Quantum Max Cut on a graph with 7 vertices and 12 edges

On 7 qubits, hᵢⱼ = (1 − SWAPᵢⱼ)/2 projects on a singlet. Bound the top eigenvalue λ of Σ hᵢⱼ over the 12 edges 1–2, 1–5, 2–3, 2–5, 2–6, 3–4, 3–5, 3–6, 4–5, 5–6, 5–7, 6–7.

Bounds are rounded outwards (lower ones down, upper ones up). Percentages come from the printed bounds, and the share of λ that the matching achieves is rounded down.

Any state's score bounds λ from below. A maximum cut, {1,3,4,6,7} | {2,5}, misses 2–5, 3–4, 3–6, 6–7, and scores 8/2 as a product state. Singlets on the matching 2–6, 3–4, 5–7 leave 1/4 on the other edges, and score 3 + 9/4 = 5.25.

From above, a star of d edges has Σh ≤ (d+1)/2, so the positive parts of 2⟨h⟩ − 1 form a fractional matching. Its dual, yᵢ + yⱼ ≥ 1 with y = 1/2 on every vertex, gives λ ≤ (12 + 3.5)/2 = 7.75.

Squares of Hermitian operators are nonnegative, and expand by h² = h and {hᵢⱼ, hᵢₖ} = (hᵢⱼ + hᵢₖ − hⱼₖ)/2. Images are under the 6 symmetries generated by (3 6)(4 7) and (1 4)(2 3).
  (3 − 2(h₁₂ + h₁₅ + h₂₅))² = 9 − 6(h₁₂ + h₁₅ + h₂₅), weight 1, 3 images
  (3 − 2(h₂₃ + h₂₆ + h₃₆))² = 9 − 6(h₂₃ + h₂₆ + h₃₆), weight 1
The weighted sum is ≥ 0, with constant 3×9 + 9 = 36. Each coefficient of −h should reach 6:
  1–2, 3–4, 6–7: 6
  1–5, 4–5, 5–7: 6
  2–3, 2–6, 3–6: 6
  2–5, 3–5, 5–6: 6
So λ ≤ 36/6 = 6.

Diagonalization certifies 5.76445 ≤ λ ≤ 5.76446. Measured from the lower end, the stars are 34% off and these squares 4.1%. At level k of a hierarchy, a semidefinite program finds the best sum of squares of degree-k polynomials in Paulis or swaps:
  Pauli level 1 (6 moments): λ ≤ 7.3357, 27% off
  swap level 1 (28 moments): λ ≤ 5.9805, 3.7% off
  Pauli level 2 (28 moments): λ ≤ 5.8887, 2.2% off
  swap level 2 (51 moments, 0.4 s): λ ≤ 5.76446, <0.001% off

Uncertified ⟨h⟩ at swap level 1 (in brackets, one of several top eigenstates, symmetrized), for one edge of each symmetry class: 0.70 (0.62) on 1–2, 0.58 (0.54) on 1–5, 0.50 (0.47) on 2–3, 0.22 (0.29) on 2–5. The relaxation puts 7.632 on the 21 pairs within {1…7}, where a total spin ≥ 1/2 allows (7 − 1)(7 + 3)/8 = 7.5. That constraint alone gives 5.9619, closing 9% of the gap.

Total spin 7/2 scores 0. For each lower total spin S, the top eigenvalue, and its bound from swap level 1 with ⟨hS²⟩ = S(S+1)⟨h⟩ imposed:
  S = 5/2, irrep [6,1], dimension 7 − 1 = 6: 3.5; bound 3.501
  S = 3/2, irrep [5,2], dimension 21 − 7 = 14: x/2 ≈ 5.151, where x² − 17x + 69 = 0; bound 5.173
  S = 1/2, irrep [4,3], dimension 35 − 21 = 14: x/2 ≈ 5.764, where x³ − 27x² + 237x − 676 = 0; bound 5.958
Only S = 1/2 has a bound reaching λ.

By the printed squares alone, the matching achieves 5.25/6 ≥ 87.5% of λ.